Using the spin of an open shell in a 2-RDM bound: 7 electrons in 6 orbitals of the radical [CH]=[SiH2] with its C–Si bond stretched to 2.40 Å

The radical CH₃Si (SMILES [CH]=[SiH2]), with its C–Si bond stretched from 1.77 to 2.40 Å. Bond lengths in Å: Si–H5 1.46. We keep 7 electrons in 6 atom-centred combinations of ROHF/cc-pVDZ orbitals of the doublet, and freeze the other 16. They are 1 = sp(Si→H5), 2 = s(H5), 3 = sp(C), 4 = sp(C→Si), 5 = sp(Si→C), 6 = p(Si).

H = Σ h_pq E_pq + ½ Σ (pq|rs)(E_pq E_rs − δ_qr E_ps), where E_pq = a_p†a_q + b_p†b_q, and a and b annihilate up and down electrons. Our bounds are for this finite model, defined by these rounded integrals, with h_pq = h_qp, (pq|rs) = (qp|rs) = (rs|pq) and all others zero. Repulsion integrals under 3 were replaced by their mean field. All energies are in millihartree.
h11 = −1988, h22 = −1938, h33 = −2442, h44 = −2385, h55 = −2150, h66 = −1868, h12 = −311, h13 = −7, h14 = 6, h15 = −181, h23 = 4, h24 = −10, h25 = 5, h34 = −207, h35 = −66, h45 = −149
(11|11) = 473, (11|22) = 397, (11|33) = 197, (11|44) = 221, (11|55) = 358, (11|66) = 334, (22|22) = 781, (22|33) = 164, (22|44) = 174, (22|55) = 257, (22|66) = 260, (33|33) = 641, (33|44) = 528, (33|55) = 256, (33|66) = 223, (44|44) = 651, (44|55) = 316, (44|66) = 251, (55|55) = 476, (55|66) = 340, (66|66) = 323
(12|12) = 15, (15|15) = 33, (16|16) = 35, (25|25) = 7, (26|26) = 3, (34|34) = 67, (35|35) = 4, (36|36) = 7, (45|45) = 10, (46|46) = 6, (56|56) = 44
(11|12) = 25, (11|13) = −7, (11|14) = 4, (11|15) = 32, (11|25) = −9, (11|34) = 22, (11|35) = −7, (22|12) = 22, (22|13) = −7, (22|14) = 5, (22|15) = 21, (22|23) = 4, (22|24) = −4, (22|25) = −35, (22|34) = 15, (22|35) = −3, (22|45) = −4, (33|12) = −4, (33|13) = −4, (33|14) = −5, (33|15) = 14, (33|23) = 7, (33|35) = 17, (33|45) = −17, (44|12) = −7, (44|14) = −8, (44|15) = 7, (44|23) = 3, (44|25) = 7, (44|34) = 53, (44|35) = 9, (44|45) = −5, (55|12) = −10, (55|14) = −5, (55|15) = 11, (55|23) = −3, (55|25) = 13, (55|34) = 36, (55|35) = −9, (55|45) = 19, (66|13) = −3, (66|15) = 14, (66|25) = 3, (66|34) = 22, (66|35) = −6, (66|45) = 4
(12|15) = 4, (12|25) = −4, (14|15) = −3, (15|25) = −8, (15|34) = 4, (15|35) = 4, (16|56) = 18, (34|35) = −6, (34|45) = 7, (36|46) = 3, (46|56) = 5

How cheaply can we narrow the window on the energy E of the lowest doublet, and how much comes from its spin alone? The variational 2-RDM (two-electron reduced density matrix) lower bound, or bootstrap, is a semidefinite program. Its unknowns are the one- and two-body moments (expectation values), and it minimizes ⟨H⟩ under conditions that the true state meets. The moments that it finds, the minimizer, need not be those of any state. They can be taken real, and averaged over spin rotations and the changes of orbitals' signs that leave H unchanged. For an open shell, averaging over rotations makes the program smaller but the bound weaker. We start with the sum rules ⟨N⟩ = 7, ⟨E_pq N⟩ = 7⟨E_pq⟩ and ⟨S²⟩ = ¾, and with ⟨O†O⟩ ≥ 0 for every O that removes two electrons (the P condition), adds two (Q) or moves one (G). Our plan from the start is to take the state with Sz = S in place of the average over rotations. In the first step we compare that with some cheap conditions, and then we set a target for the gap. At each later step we try further conditions, going on to larger ones, up to a limit, if none gains much. We shortlist them by their results, and from that list keep the cheapest that meets the target, or else the cheapest that gains at least two thirds as much as the best.

For orbital 1, say, α1 = a1†a1, β1 = b1†b1, α1′ = 1 − α1, n1 = E11, q1 = n1 − 1, S1 is its spin, and s1 projects on single occupation. A configuration lists the number of electrons in each orbital. The upper bound comes from a trial state, here the lowest doublet eigenvector, at −9819.303. Its main configurations, with their weights rounded down, are 112111 39.0%, 022111 16.1%, 202111 11.0%, 112021 10.0%, 112201 8.2%, 022021 4.5%. Numbers are computed in floating point unless they are called proved. Proved bounds are rounded outwards. Unproved energies and gains can be off by 1 in their last digit, as we round them so that they add up. Working uses the printed numbers, an expectation value given without working uses the unrounded moments, and a 0 may be a small number rounded.

Step 1. P, Q and G give −9823.968, which leaves a gap of 4.665. We show a few of the moments, rounded, in units of 10⁻⁵. We mostly pick ones that differ a lot from the trial state's, or that a test below depends on.
moment | meaning | trial state | minimizer
s6 | p(Si) singly occupied | 100000 | 99281
S1·S6 | spin correlation of sp(Si→H5) and p(Si) | 2556 | 3414
S2·S6 | spin correlation of s(H5) and p(Si) | −2760 | −3740
S4·S5 | spin correlation of sp(C→Si) and sp(Si→C) | −48771 | −50017
S5·S6 | spin correlation of sp(Si→C) and p(Si) | 6852 | 8676
E43 | an electron from sp(C) to sp(C→Si) | 2496 | 2665
E51 | an electron from sp(Si→H5) to sp(Si→C) | 11039 | 10765
Against the trial state, the minimizer changes the terms of H that move no electrons by −4.56. Among the others, it saves most on moving an electron from sp(Si→H5) to sp(Si→C) (−0.78), then an electron from sp(C) to sp(C→Si) (−0.40), then a pair from sp(Si→H5) to sp(Si→C) (−0.39).

In this step we search separately for inequalities that involve the total spin, and reserve up to two numbered tests for them, even if other kinds of test promise more. To find the other numbered tests, we scan thousands of simple inequalities and equations at the minimizer, and pick a few that it breaks, favouring short ones with a large estimated gain. For contrast, we sometimes add one that it meets.

(1) Let T = S1 + S2 + S3, the spin of sp(Si→H5), s(H5) and sp(C), and R = S − T. They must couple to spin ½, so T·S = ½(S² + T² − R²) is 0 if T² = 0, and otherwise has these ranges: T² = ¾, −¼ to ¾; T² = 2, −½ to 1; T² = 15/4, −¾ to 5/4. So T² + 3 T·S ≥ 0.
⟨T²⟩ = ⟨¾ s1 + ¾ s2 + ¾ s3 + 2 S1·S2 + 2 S1·S3 + 2 S2·S3⟩ = ¾(58799) + ¾(59630) + ¾(1046) + 2(−43704) + 2(−187) + 2(−165) ≈ 1494
⟨T·R⟩ = ⟨S1·S4 + S1·S5 + S1·S6 + S2·S4 + S2·S5 + S2·S6 + S3·S4 + S3·S5 + S3·S6⟩ = −352 + 44 + 3414 + (−540) + (−358) + (−3740) + (−50) + (−252) + (−86) = −1920
With T·S = T² + T·R, ⟨T² + 3 T·S⟩ = ⟨4 T² + 3 T·R⟩ = 4(1494) + 3(−1920) = 216, so it holds. The trial state gives 2412.

Erdahl's T1 condition is ⟨O†O + OO†⟩ ≥ 0 for any sum O of products of three annihilators. The three-body terms cancel.
(2) This tests the amplitude for moving an electron from sp(Si→H5) to sp(C→Si) with the T1 operators u = a4a5b6, v = a1a5b6 and w = a4b5a6, writing (u,v) for ⟨u†v + vu†⟩.
(u,u) = ⟨α4α5β6 + α4′α5′β6′⟩ = ⟨1 − α4 − α5 − β6 + α4α5 + α4β6 + α5β6⟩ = 581
(v,v) = ⟨α1α5β6 + α1′α5′β6′⟩ = ⟨1 − α1 − α5 − β6 + α1α5 + α1β6 + α5β6⟩ = 20075
(w,w) = ⟨α4β5α6 + α4′β5′α6′⟩ = ⟨1 − α4 − β5 − α6 + α4β5 + α4α6 + β5α6⟩ = 28401
(u,v) = ⟨−a4†a1 + a4†a1α5 + a4†a1β6⟩ = −2601
(u,w) = ⟨−a5†b6†b5a6⟩ = 5784
(v,w) = 0
For O = 6u + v − w, (O,O) = 36(581) + 20075 + 28401 + 12(−2601) − 12(5784) − 2(0) = −31228, which is impossible. The trial state gives 14893.

(3) W = 5 S4·S5 − 3 S5·S6 vanishes unless sp(Si→C) has an unpaired electron. If only orbital 4 has one too, W ≥ −15/4, and if only 6 has, W ≥ −¾. If both have, W is ½ in the quartet and −4 or 3 in the doublets. So W ≥ −4 s5.
⟨4 s5 + 5 S4·S5 − 3 S5·S6⟩ = 4(67760) + 5(−50017) − 3(8676) = −5073, which is impossible. The trial state gives 4195.

T2 is like T1, but for products of a creator followed by two annihilators. Braces limit O to some orbitals. Three sets in braces give the orbitals for each of O's three factors. Doublet or quartet limits O to that spin. We can ask that a few orbitals have a positive reduced density matrix, with only the electron numbers and spins that the other orbitals can complete. Its higher moments are new unknowns, shared with any other condition on those orbitals.
A condition's cost is its number of Lagrange multipliers: one for an equation or inequality, and r(r + 1)/2 for each spin block with r rows, which makes 2034 for P, Q and G. Its least eigenvalue is that of its matrix at the current minimizer, in the moments' units, with a row for each distinct product of operators. Its gain is the rise in the bound when we add it and solve again. A density matrix has a row for each allowed state. Higher moments are chosen to make the least eigenvalue as large as possible, even where kept conditions share them.
Instead of averaging over rotations, we can take the member |ψ⟩ of the multiplet with Sz = S. Its up and down moments are then separate unknowns, the sum rules say that N↑ − 4, N↓ − 3 and S₊ = Σ a_p†b_p annihilate it, and each block has one change in Sz instead of one spin.
To search for good orbitals for a type of condition, we estimate the gains of many choices, solve with up to three of the most promising, and list the best. Other candidates may just take the orbitals of a numbered test. In all we solve with 16 conditions, and list 8.
condition | cost | least eigenvalue | gain
(1) alone | 1 | – | 0.000
density matrix of {4,5,6} | 104 | −174 | 0.877
T1 on {6}{1,3,5}{2,4,5} | 189 | −1904 | 2.272
T1 on {1,4,5,6} | 220 | −1544 | 1.283
quartet T2 on {2,4,5,6} | 300 | −566 | 0.499
T2 on {2,3,4,5}†{6}{2,3,4,5} | 664 | −2373 | 1.911
T1 on {1,2,4,5,6} | 875 | −1751 | 2.093
P, Q and G for Sz = S | 5772 | – | 3.560
Taking Sz = S gains most in this table, but we put a low cap on the others' cost. Adding all of T1 instead would gain 3.672 at a cost of 2695. As planned, we take Sz = S from now on, and the gap falls to 1.105. We set a target of 0.15.

Step 2. The unit is now 10⁻⁴.
moment | meaning | trial state | minimizer
α2 − β2 | spin density of s(H5) | −338 | −366
α5 − β5 | spin density of sp(Si→C) | 1076 | 1126
S1·S4 | spin correlation of sp(Si→H5) and sp(C→Si) | −33 | −69
E51² | a pair from sp(Si→H5) to sp(Si→C) | 20 | −71
E21q6 | an electron from sp(Si→H5) to s(H5), times excess electrons in p(Si) | 0 | −28

The negative eigenvalues of the whole T1 matrix, over spin orbitals, add up to −393 in those units, with most weight on products of the orbitals 126 (8%), 125 (7%), 124 (7%) and 345 (5%). Those of T2 add up to −1898, led by 4†12 (3%), 1†12 (3%), 2†12 (3%) and 5†12 (2%).

(4) This tests the amplitude for moving an electron from sp(Si→H5) to s(H5) with the T2 operators u = b1†a6b6, v = b2†a6b6 and w = b4†a6b6.
(u,u) = ⟨β1′α6β6 + β1α6′β6′⟩ = ⟨β1 − β1α6 − β1β6 + α6β6⟩ = 4392 − 4336 − 58 + 5 = 3
(v,v) = ⟨β2′α6β6 + β2α6′β6′⟩ = ⟨β2 − β2α6 − β2β6 + α6β6⟩ = 5575 − 5538 − 36 + 5 = 6
(w,w) = ⟨β4′α6β6 + β4α6′β6′⟩ = ⟨β4 − β4α6 − β4β6 + α6β6⟩ = 5340 − 5322 − 23 + 5 = 0
(u,v) = ⟨b2†b1 − b2†b1α6 − b2†b1β6⟩ = 4824 − 4787 − 23 = 14
(u,w) = ⟨b4†b1 − b4†b1α6 − b4†b1β6⟩ = −155 − (−148) − (−12) = 5
(v,w) = ⟨b4†b2 − b4†b2α6 − b4†b2β6⟩ = −421 − (−414) − (−3) = −4
For O = u − v − w, (O,O) = 3 + 6 + 0 − 2(14) − 2(5) + 2(−4) = −37, which is impossible. The trial state gives 0.

(5) In a doublet, the spins of sp(C→Si) and sp(Si→C) are correlated equally along every axis, since 3 S4z S5z − S4·S5 has spin 2, which can't couple ½ to ½.
⟨3 S4z S5z − S4·S5⟩ = ⟨½ α4α5 − ½ β4α5 − ½ α4β5 + a4†b5†b4a5 + ½ β4β5⟩ = ½(211) − ½(3912) − ½(2879) + 3245 + ½(76) = −7, which is impossible.

Spin-resolved P, Q and G count only the part of O|ψ⟩ whose spin equals its Sz = M ≥ 0. With O′ = [S₊, O] and O″ = [S₊, O′], its squared norm is ⟨O†O⟩ − ⟨O′†O′⟩/(2M + 2) + ⟨O″†O″⟩/(2(2M + 2)(2M + 3)). The quadrupole sum rules say that all two-body operators of spin 2 have zero expectation in a doublet.
We solve with 14 conditions, and list 10.
condition | cost | least eigenvalue | gain
(4) alone | 1 | – | 0.027
T2 on {1,2,4}†{6}{6} | 12 | −14 | 0.036
T2 on {4,6} | 116 | −0.69 | 0.000
quadrupole sum rules | 120 | – | 0.169
density matrix of {1,2,5} | 218 | – | 0.139
spin-resolved Q | 786 | −10 | 0.053
spin-resolved P | 786 | −4.4 | 0.025
T2 on {1,2,3,4,5}†{6}{1,2} | 1040 | −19 | 0.108
T1 on {1,2}{1,2,5}{2,3,4,5} | 1048 | −20 | 0.488
spin-resolved G | 3294 | −29 | 0.393
We keep T1 on {1,2}{1,2,5}{2,3,4,5}, and the gap falls to 0.617.

Step 3.
moment | meaning | trial state | minimizer
α5 − β5 | spin density of sp(Si→C) | 1076 | 1106
α6 − β6 | spin density of p(Si) | 9804 | 9781
S1·S4 | spin correlation of sp(Si→H5) and sp(C→Si) | −33 | −60
S2·S4 | spin correlation of s(H5) and sp(C→Si) | −54 | −27
E13 | an electron from sp(C) to sp(Si→H5) | 592 | 615

The negative eigenvalues of T1 add up to −202, led by 126 (8%), 445 (6%), 345 (6%) and 256 (5%). Those of T2 add up to −983, led by 4†12 (3%), 2†12 (3%), 4†45 (2%) and 1†12 (2%).

(6) In a doublet, the spins of s(H5) and p(Si) are correlated equally along every axis, since 3 S2z S6z − S2·S6 has spin 2, which can't couple ½ to ½.
⟨3 S2z S6z − S2·S6⟩ = ⟨½ α2α6 − ½ β2α6 − ½ α2β6 + a2†b6†b2a6 + ½ β2β6⟩ = ½(5142) − ½(5527) − ½(73) + 198 + ½(44) = −9, which is impossible.

The Brillouin conditions are ⟨[H, E_pq]⟩ = 0, which holds in any eigenstate.
We solve with 13 conditions, and list 9.
condition | cost | least eigenvalue | gain
Brillouin conditions | 15 | – | 0.000
T2 on {3,6} | 116 | −1.5 | 0.001
quadrupole sum rules | 120 | – | 0.112
T2 on {4,5}†{6}{1,2} | 176 | −3.3 | 0.002
density matrix of {1,5,6} | 218 | – | 0.027
spin-resolved Q | 786 | −3.6 | 0.031
spin-resolved P | 786 | −1.8 | 0.008
T1 on {1,2,6}{1,2,6}{1,3,5} | 1048 | −5.2 | 0.068
spin-resolved G | 3294 | −11 | 0.193
We keep spin-resolved G, and the gap falls to 0.424.

Step 4.
moment | meaning | trial state | minimizer
α5 − β5 | spin density of sp(Si→C) | 1076 | 1094
α6 − β6 | spin density of p(Si) | 9804 | 9787
S1·S4 | spin correlation of sp(Si→H5) and sp(C→Si) | −33 | −62
S2·S4 | spin correlation of s(H5) and sp(C→Si) | −54 | −24
E13 | an electron from sp(C) to sp(Si→H5) | 592 | 613
Against the trial state, the minimizer changes the terms of H that move no electrons by −0.37. Among the others, it saves most on moving an electron from sp(C) to sp(Si→H5) (−0.12), then a pair from sp(Si→H5) to sp(Si→C) (−0.11), then an electron from sp(C) to s(H5) (−0.09).

The negative eigenvalues of T1 add up to −143, led by 126 (7%), 445 (7%), 345 (5%) and 266 (5%). Those of T2 add up to −647, led by 4†12 (3%), 2†12 (3%), 1†12 (3%) and 4†45 (2%).

(7) In a doublet, the spins of s(H5) and sp(C→Si) are correlated equally along every axis, since 3 S2z S4z − S2·S4 has spin 2, which can't couple ½ to ½.
⟨3 S2z S4z − S2·S4⟩ = ⟨½ α2α4 − ½ β2α4 − ½ α2β4 + a2†b4†b2a4 + ½ β2β4⟩ = ½(2252) − ½(2449) − ½(2773) + 12 + ½(2922) = −12, which is impossible.

We solve with 18 conditions, and list 11.
condition | cost | least eigenvalue | gain
Brillouin conditions | 15 | – | 0.000
T2 on {3,6} | 116 | −1.0 | 0.000
quadrupole sum rules | 120 | – | 0.061
density matrix of {1,5,6} | 218 | – | 0.022
T1 on {4}{1,2,3,5}{1,2,3,4,5} | 744 | −6.6 | 0.045
spin-resolved Q | 786 | −1.4 | 0.015
spin-resolved P | 786 | −1.1 | 0.006
T2 on {1,3,4,5}†{6}{1,2,6} | 884 | −4.3 | 0.004
T2 on {1,3,6} | 1422 | −1.3 | 0.001
T1 on {1,2,3,4,5} | 2660 | −9.4 | 0.195
T2 on {1,2,4,5,6}†{6}{1,2,5,6} | 2790 | −9.2 | 0.013
We keep T1 on {1,2,3,4,5}, and the gap falls to 0.229.

Step 5. The unit is now 10⁻⁵.
moment | meaning | trial state | minimizer
α5 − β5 | spin density of sp(Si→C) | 10761 | 10871
α6 − β6 | spin density of p(Si) | 98035 | 97932
S1·S5 | spin correlation of sp(Si→H5) and sp(Si→C) | 39 | 151
S2·S4 | spin correlation of s(H5) and sp(C→Si) | −537 | −366
E13 | an electron from sp(C) to sp(Si→H5) | 5920 | 6007

The negative eigenvalues of T1 add up to −457, led by 125 (9%), 266 (9%), 126 (9%) and 466 (8%). Those of T2 add up to −2431, led by 2†12 (3%), 1†12 (3%), 6†12 (2%) and 4†12 (2%).

(8) In a doublet, the spins of sp(C→Si) and p(Si) are correlated equally along every axis, since 3 S4z S6z − S4·S6 has spin 2, which can't couple ½ to ½.
⟨3 S4z S6z − S4·S6⟩ = ⟨½ α4α6 − ½ β4α6 − ½ α4β6 + a4†b6†b4a6 + ½ β4β6⟩ = ½(43246) − ½(53192) − ½(978) + 5371 + ½(140) = −21, which is impossible.

T2′ extends T2 by letting each of its two squares add its own single annihilators, on any of the same orbitals, to O.
We solve with 16 conditions, and list 12. From a long list like this one we also drop some at random, but never the best of all.
condition | cost | least eigenvalue | gain
Brillouin conditions | 15 | – | 0.000
quadrupole sum rules | 120 | – | 0.046
density matrix of {1,5,6} | 218 | – | 0.018
spin-resolved P | 786 | −6.4 | 0.002
spin-resolved Q | 786 | −12 | 0.015
density matrices of {1,4,6}, {1,5,6}, {2,5,6} and {4,5,6} | 872 | – | 0.021
T1 on {1,2,4,5,6} | 2660 | −46 | 0.025
T1 on {1,2,4,6}{1,2,4,6}{2,3,4,5,6} | 4964 | −56 | 0.042
T2 on {1,2,3,4,5}†{6}{1,2,3,4,5} | 6350 | −53 | 0.047
all of T1 | 8610 | −65 | 0.062
T2′ on {1,2,3,4,5} | 36960 | −68 | 0.184
T2′ on {1,2,4,5,6} | 36960 | −99 | 0.076
We keep T2′ on {1,2,3,4,5}, and the gap falls to 0.045.

That meets the target. All three spin-resolved conditions and the quadrupole sum rules, in place of our additions, would leave 0.594. Leaving out each addition in turn would lose 0.000, 0.018, 0.001 and 0.184. So spin-resolved G, the costliest that the target can spare, could now be dropped, which would save 3294 and leave a gap of 0.063. For comparison, P, Q and G for Sz = S would leave 0.213 with all of T1 at a cost of 8610, or 0.005 with all of T2′ at a cost of 109632.

For the conditions that we kept, the Lagrange multipliers write H as a constant plus terms with nonnegative expectation values (a sum-of-squares certificate, too long to print). Rounding them and the trial state, checking in exact arithmetic and rounding the result outwards proves −9819.348 ≤ E ≤ −9819.302.
Evaluating the certificate in the trial state shows where the remaining gap is, rounded so as to add up: 0.003 in P, 0.005 in Q, 0.006 in G, 0.015 in spin-resolved G, 0.001 in T1 on {1,2,3,4,5} and 0.015 in T2′ on {1,2,3,4,5}. The other condition has under 0.001.